Binary alloy on the fcc lattice, with V₁, V₃ and V₄

The infinite fcc lattice consists of the integer points (x, y, z) with x + y + z even, with metric R² = x² + y² + z². Each site has an occupation n = 0 or 1, and H = Σ V nᵢnⱼ, counting each pair once, with couplings labelled by symmetry class. A solute atom has n = 1, and a host atom n = 0.

class | R² | example | pairs per site
1 | 2 | (0,0,0) to (1,1,0) | 6
3 | 6 | (0,0,0) to (2,1,1) | 12
4 | 8 | (0,0,0) to (2,2,0) | 6

Bound the least energy per site E₀ at each concentration θ from 0 to 1/3, for (V₁, V₃, V₄) = (6, 3, 1), (5, 1, 1) and (4, 1, 1).

With spatial averages θ = ⟨n⟩ and P = ⟨nᵢnⱼ⟩, the energy per site is E = 6V₁P₁ + 12V₃P₃ + 6V₄P₄. An inequality that holds in every state of a small cluster can be averaged over all the cluster's symmetry images. That makes it a linear constraint on these moments in any configuration, periodic or not. Below, a, b, c, … are the values on a cluster's sites, in order, and brackets give the classes of their pairs. Coexisting domains of two structures attain the chord between their points (θ, E). Kanamori's method proves a chord to be E₀ by writing E minus the chord as a sum of nonnegative terms.

For (6, 3, 1), E = 36P₁ + 36P₃ + 6P₄. A search of periodic cells suggests these structures, with moments (θ, P₁, P₃, P₄):
I: the pure host; (0, 0, 0, 0); E = 0
II: solute atoms only at (0,0,0), with periods (2,0,0), (1,3,0), (1,0,3) (9-site cell, space group I4/mmm); (1/9, 0, 0, 0); E = 0
III: solute atoms only where 3x + z ≡ 0 mod 6 (6-site cell, space group Cmmm); (1/6, 0, 0, 1/18); E = 1/3
IV: solute atoms only at (0,0,0), with periods (2,0,0), (0,2,0), (0,0,2) (4-site cell, L1₂ order); (1/4, 0, 0, 1/4); E = 3/2
V: solute atoms only where z ≡ 0 mod 3 (3-site cell, space group I4/mmm); (1/3, 1/9, 0, 1/9); E = 14/3

Chord I–II is exact, as E = 36P₁ + 36P₃ + 6P₄ ≥ 0.
On the 11-site cluster a (0,0,0), b (2,0,0), c (1,1,0), d (0,2,0), e (1,0,1), f (0,1,1), g (2,1,1), k (1,2,1), l (0,0,2), m (1,1,2), o (2,2,2), add these lines, whose means follow the arrows:
  a − (b + c + d + e + f + g + k + l + m + o) → −9θ
  bc + be + bg + cd + ce + cf + cg + ck + df + dk + ef + eg + el + em + fk + fl + fm + gk + gm + go + km + ko + lm + mo → 24P₁
  bf + bk + bm + cl + co + de + dg + dm + eo + fo + gl + kl → 12P₃
  2(bd + bl + dl) + bo + do + lo → 9P₄
  cm + ek + fg − (ab + ad + al) → 0, in a further class 2, with R² = 4
Over 2¹¹ states the least sum is −1, so L₁ = 1 − 9θ + 24P₁ + 12P₃ + 9P₄ ≥ 0.
Chord II–III is exact, as E − (6θ − 2/3) = (2/3)L₁ + 20P₁ + 28P₃ ≥ 0.
On the centred hexagon a (0,1,−1), b (1,2,−1), c (0,0,0), d (1,1,0), e (2,2,0), f (1,0,1), g (2,1,1) [ab, ac, ad, bd, be, cd, cf, de, df, dg, eg, fg in class 1; ae, af, bc, bg, cg, ef in 3; ag, bf, ce in 4], the integer N = a+b+c+d+e+f+g has ⟨N⟩ = 7θ and ⟨N²⟩ = 7θ + 24P₁ + 12P₃ + 6P₄, so (N−1)(N−2) ≥ 0 gives L₂ = 1 − 7θ + 12P₁ + 6P₃ + 3P₄ ≥ 0.
Chord III–IV is exact, as E − (14θ − 2) = 2L₂ + 12P₁ + 24P₃ ≥ 0.
On the tetrahedron a (0,−1,−1), b (2,0,0), c (1,1,0), d (1,0,1) [bc, bd, cd in 1; ab, ac, ad in 3], N = a+b+c+d has ⟨N⟩ = 4θ and ⟨N²⟩ = 4θ + 6P₁ + 6P₃, so (N−1)(N−2) ≥ 0 gives L₃ = 1 − 4θ + 3P₁ + 3P₃ ≥ 0.
On a (0,0,0), b (2,2,0), c (1,0,1), d (0,1,1), e (1,1,2) [ac, ad, cd, ce, de in 1; ae, bc, bd, be in 3; ab in 4], N = a+b+c+d+e has ⟨N⟩ = 5θ and ⟨N²⟩ = 5θ + 10P₁ + 8P₃ + 2P₄, so (N−1)(N−2) ≥ 0 gives L₄ = 1 − 5θ + 5P₁ + 4P₃ + P₄ ≥ 0.
Chord IV–V is exact, as E − (38θ − 8) = 2L₃ + 6L₄ + 6P₃ ≥ 0.

The formation energies E − 78θ are −26/3 (II), −38/3 (III), −18 (IV) and −64/3 (V). A linear program at fixed θ also bounds E₀, starting from the range that the one-site moment leaves each term alone (Fréchet's inequalities). The table gives its bound at the θ of II, III, IV and V as larger clusters are admitted, and the worst gap there, relative to the 4 by which V beats a random arrangement with the same θ, which has E = 26/3.

θ | 1/9 | 1/6 | 1/4 | 1/3 | gap
each term alone (Fréchet) | 0 | 0 | 0 | 0 | 117%
plus L on ≤ 4 sites | 0 | 0 | 0 | 4 | 38%
plus L on ≤ 5 sites | 0 | 0 | 3/2 | 14/3 | 8.3%
plus L on ≤ 7 sites | 0 | 1/3 | 3/2 | 14/3 | 0
plus L on ≤ 11 sites | 0 | 1/3 | 3/2 | 14/3 | 0

For (5, 1, 1), E = 30P₁ + 12P₃ + 6P₄. The candidates are:
I: θ = 0, E = 0
II: θ = 1/9, E = 0
III: θ = 1/6, E = 1/3
IV: θ = 1/4, E = 3/2
VI: solute atoms only where 3x + 2z ≡ 0, 2, 6, 9 mod 13 (13-site cell, space group I4/m); (4/13, 2/39, 2/39, 5/39); E = 38/13
VII: solute atoms only where 3x + z ≡ 0, 2 mod 6 (6-site cell, space group Cmmm); (1/3, 1/18, 1/18, 2/9); E = 11/3

Chord I–II is exact, as E = 30P₁ + 12P₃ + 6P₄ ≥ 0.
Chord II–III is exact, as E − (6θ − 2/3) = (2/3)L₁ + 14P₁ + 4P₃ ≥ 0.
Chord III–IV is exact, as E − (14θ − 2) = 2L₂ + 6P₁ ≥ 0.
On the sites of L₂, N = a+b+c+2d+e+f+g has ⟨N⟩ = 8θ and ⟨N²⟩ = 10θ + 36P₁ + 12P₃ + 6P₄, so (N−2)(N−3) ≥ 0 gives L₅ = 1 − 5θ + 6P₁ + 2P₃ + P₄ ≥ 0.
On a (0,0,0), b (2,0,0), c (1,1,0), d (0,2,0), e (1,0,1), f (0,1,1), g (2,1,1), k (1,2,1), l (0,0,2), m (1,1,2), add:
  2a − 2(g + k + m) − 3(b + c + d + e + f + l) → −22θ
  2(bc + be + cd + ce + cf + df + ef + el + fl) + bg + cg + ck + dk + eg + em + fk + fm + gk + gm + km + lm − (ac + ae + af) → 27P₁
  2(bf + cl + de) + bk + bm + dg + dm + gl + kl → 12P₃
  2(bd + bl + dl) → 6P₄
  cm + ek + fg − (ab + ad + al) → 0, in class 2
Over 2¹⁰ states the least sum is −4, so L₆ = 4 − 22θ + 27P₁ + 12P₃ + 6P₄ ≥ 0.
Chord IV–VI is exact, as E − ((74/3)θ − 14/3) = 2L₅ + (2/3)L₆ ≥ 0.
On the sites of L₂, N = a+b+c+d+e+f+g has ⟨N⟩ = 7θ and ⟨N²⟩ = 7θ + 24P₁ + 12P₃ + 6P₄, so (N−2)(N−3) ≥ 0 gives L₇ = 3 − 14θ + 12P₁ + 6P₃ + 3P₄ ≥ 0.
Chord VI–VII is exact, as E − (29θ − 6) = 3L₅ + L₇ ≥ 0.
The formation energies E − 48θ are −16/3 (II), −23/3 (III), −21/2 (IV), −154/13 (VI) and −37/3 (VII). At θ = 1/3 the linear program's bound, with Fréchet's inequalities always kept, drops from 11/3 to 10/3 without L₅ and 32/9 without L₇. No other single L matters there.

For (4, 1, 1), E = 24P₁ + 12P₃ + 6P₄. The candidates are:
I: θ = 0, E = 0
II: θ = 1/9, E = 0
III: θ = 1/6, E = 1/3
IV: θ = 1/4, E = 3/2
VI: θ = 4/13, E = 34/13
VIII: solute atoms only where 5x + z ≡ 0, 1, 3, 8 mod 10 (10-site cell, space group Cmcm); (2/5, 1/10, 1/10, 4/15); E = 26/5

Chord I–II is exact, as E = 24P₁ + 12P₃ + 6P₄ ≥ 0.
Chord II–III is exact, as E − (6θ − 2/3) = (2/3)L₁ + 8P₁ + 4P₃ ≥ 0.
Chord III–IV is exact, as E − (14θ − 2) = 2L₂ ≥ 0.
On the sites of L₁, add:
  2a − 2(g + k + m + o) − 3(b + c + d + e + f + l) → −24θ
  2(bc + be + cd + ce + cf + df + ef + el + fl) + bg + cg + ck + dk + eg + em + fk + fm + gk + gm + go + km + ko + lm + mo − (ac + ae + af) → 30P₁
  2(bf + cl + de) + bk + bm + co + dg + dm + eo + fo + gl + kl → 15P₃
  2(bd + bl + dl) + bo + do + lo → 9P₄
  cm + ek + fg − (ab + ad + al) → 0, in class 2
Over 2¹¹ states the least sum is −4, so L₈ = 4 − 24θ + 30P₁ + 15P₃ + 9P₄ ≥ 0.
On a (1,0,−1), b (0,1,−1), c (1,−1,0), d (0,0,0), e (2,0,0), f (−1,1,0), g (1,1,0), k (0,2,0), l (0,−1,1), m (−1,0,1), o (1,0,1), p (0,1,1), r (2,1,1), s (1,2,1), t (0,0,2), u (1,1,2), add:
  −2(d + g + o + p) − 3(a + b + c + e + f + k + l + m + r + s + t + u) → −44θ
  2(ab + cl + er + fm + ks + tu) + ac + ad + ae + ag + bd + bf + bg + bk + cd + ce + co + df + dl + dm + eg + eo + fk + fp + gk + gr + gs + kp + lm + lo + lt + mp + mt + or + ot + ou + ps + pt + pu + rs + ru + su → 48P₁
  af + ak + al + ap + ar + bc + be + bm + bo + bs + cm + cp + cr + ct + dr + ds + du + el + ep + es + eu + fl + fo + fs + ft + gl + gm + gt + km + ko + kr + ku + lu + mu + rt + st → 36P₃
  am + as + bl + br + cf + cu + ek + et + fu + kt + lr + ms → 12P₄
Over 2¹⁶ states the least sum is −8, so L₉ = 2 − 11θ + 12P₁ + 9P₃ + 3P₄ ≥ 0.
Chord IV–VI is not proved: E − ((58/3)θ − 78/23) = (10/69)L₂ + (32/69)L₆ + (16/69)L₈ + (16/69)L₉ ≥ 0 falls 4/69 short, at moments (6/23, 2/69, 1/69, 3/23) for which no structure was found.
Chord VI–VIII is exact, as E − (28θ − 6) = 2L₇ ≥ 0.
The formation energies E − 42θ are −14/3 (II), −20/3 (III), −9 (IV), −134/13 (VI) and −58/5 (VIII). At θ = 4/13 the linear program's bound drops from 34/13 to 67/26 without L₇. No other single L matters there.

The searches whose results were kept took 0.8 s, with candidate clusters and inequalities already listed.